Orientation of ²⁰⁸Pb⁸⁰Se in 40 kV/cm

Treat ²⁰⁸Pb⁸⁰Se as a rigid linear rotor with B = 1.484 GHz. A static field of 40 kV/cm acts on its dipole of 3.89 D (B3LYP/def2-TZVPPD). The coupling is 0.5034 GHz per D·kV/cm. In units of B, rounded, with constants dropped and nuclear spin ignored,

H = J² − 52.8 cos θ,

where θ is the angle between axis and field. The angular momentum J has projection M = 0 on the field. Bound the lowest energy E in this sector, and its ⟨cos θ⟩. All claims are about this model, not about experiment.

Bounds, including derived ones and the tabulated min U and max U, are rounded outwards (lower ones down, upper ones up). Slacks come from the printed numbers.

Put c = cos θ and write the state's θ dependence as f(c). Then H takes f to −(1 − c²)f″ + 2cf′ + (−52.8c)f. Dropping the derivatives gives E ≥ −52.80, from c = 1. The field-free state f = 1 has ⟨c⟩ = 0 and ⟨c²⟩ = 1/3, so E ≤ 0.00.

For f = exp(∫W dc) the local energy is

U = −52.8c + 2cW − (1 − c²)(W′ + W²),

and Barta's inequalities put E between its least and greatest values on [−1, 1]. The least is concave in W, so finding a good polynomial W is a convex problem.

W = 4.9 gives U = −24.01 − 43c + 24.01c², with minimum −43.262 at c = 0.9.

W = 6.086 − 1.2095c gives U ≈ −35.8299 − 25.90597c + 31.94801c² − 14.72203c³ + 1.46289c⁴, with minima −43.0469 at c = 0.81 and −43.0470 at c = 1.

W = 6.54326 − 2.15791c + 0.49939c² gives U ≈ −40.656341 − 12.472728c + 25.148669c² − 24.086695c³ + 10.942462c⁴ − 2.155277c⁵ + 0.24939c⁶, with minima −43.03178 at c = 0.69 and −43.03178 at c = 0.95.

In the table, Ritz's upper bound uses a polynomial f of one degree more than W. Degree 25 gives E ≤ −43.03039535, which is 43.0 below the field-free state's energy. Slack is the distance from min U up to that bound, relative to 43.0. The moments are those of the dual optimum, an uncertified distribution on the lowest points of U.

degree of W | min U | slack | max U | Ritz | ⟨c⟩ | ⟨c²⟩ | time
0 | −43.27 | 0.56% | 43 | −29 | 0.903 | 0.815 | 30 ms
1 | −43.047 | 0.039% | 39 | −38.6 | 0.902 | 0.823 | 50 ms
2 | −43.0318 | 0.0033% | 35 | −41.7 | 0.903 | 0.824 | 80 ms
3 | −43.03058 | 0.00043% | 32 | −42.76 | 0.903 | 0.824 | 100 ms
5 | −43.0304001 | 1.1×10⁻⁵% | 26 | −43.0262 | 0.903 | 0.824 | 300 ms

The state of degree 25 has ⟨c⟩ = 0.903 and ⟨c²⟩ = 0.824. Altogether −43.0304001 ≤ E ≤ −43.03039535, or about −63.86 GHz for ²⁰⁸Pb⁸⁰Se. Barta's lower bound is closer than Ritz's upper one in every row. The constant W = 52.8/2 would make U flat, and the bound exact, if the cos²θ coupling were W² ≈ 697 in place of 0.

E is concave in the coupling x = 52.8 of cos θ, with slope −⟨cos θ⟩. Lower bounds on either side (each from its own W), with the Ritz bound at x (rounded up), therefore enclose the slope. W of degree 0 gives E ≥ −34.29 at x = 42.8 and E ≥ −52.35 at 62.8, so (−34.29 + 43.03)/10 ≤ ⟨cos θ⟩ ≤ (−43.03 + 52.35)/10, or 0.874 ≤ ⟨cos θ⟩ ≤ 0.932. W of degree 1 gives E ≥ −40.345 at x = 49.8 and E ≥ −45.759 at 55.8, so (−40.345 + 43.03)/3 ≤ ⟨cos θ⟩ ≤ (−43.03 + 45.759)/3, or 0.895 ≤ ⟨cos θ⟩ ≤ 0.910. W of degree 5 gives E ≥ −42.940143 at x = 52.7 and E ≥ −43.120667 at 52.9, so (−42.940143 + 43.030395)/0.1 ≤ ⟨cos θ⟩ ≤ (−43.030395 + 43.120667)/0.1, or 0.90252 ≤ ⟨cos θ⟩ ≤ 0.90272. The mean dipole of ²⁰⁸Pb⁸⁰Se along the field is between 3.51080 and 3.51159 D.

Gaps and ratios use the printed bounds unless stated. Intermediate decimals and uncertified values are each rounded from full precision. The final lower bound is the table's at degree 5.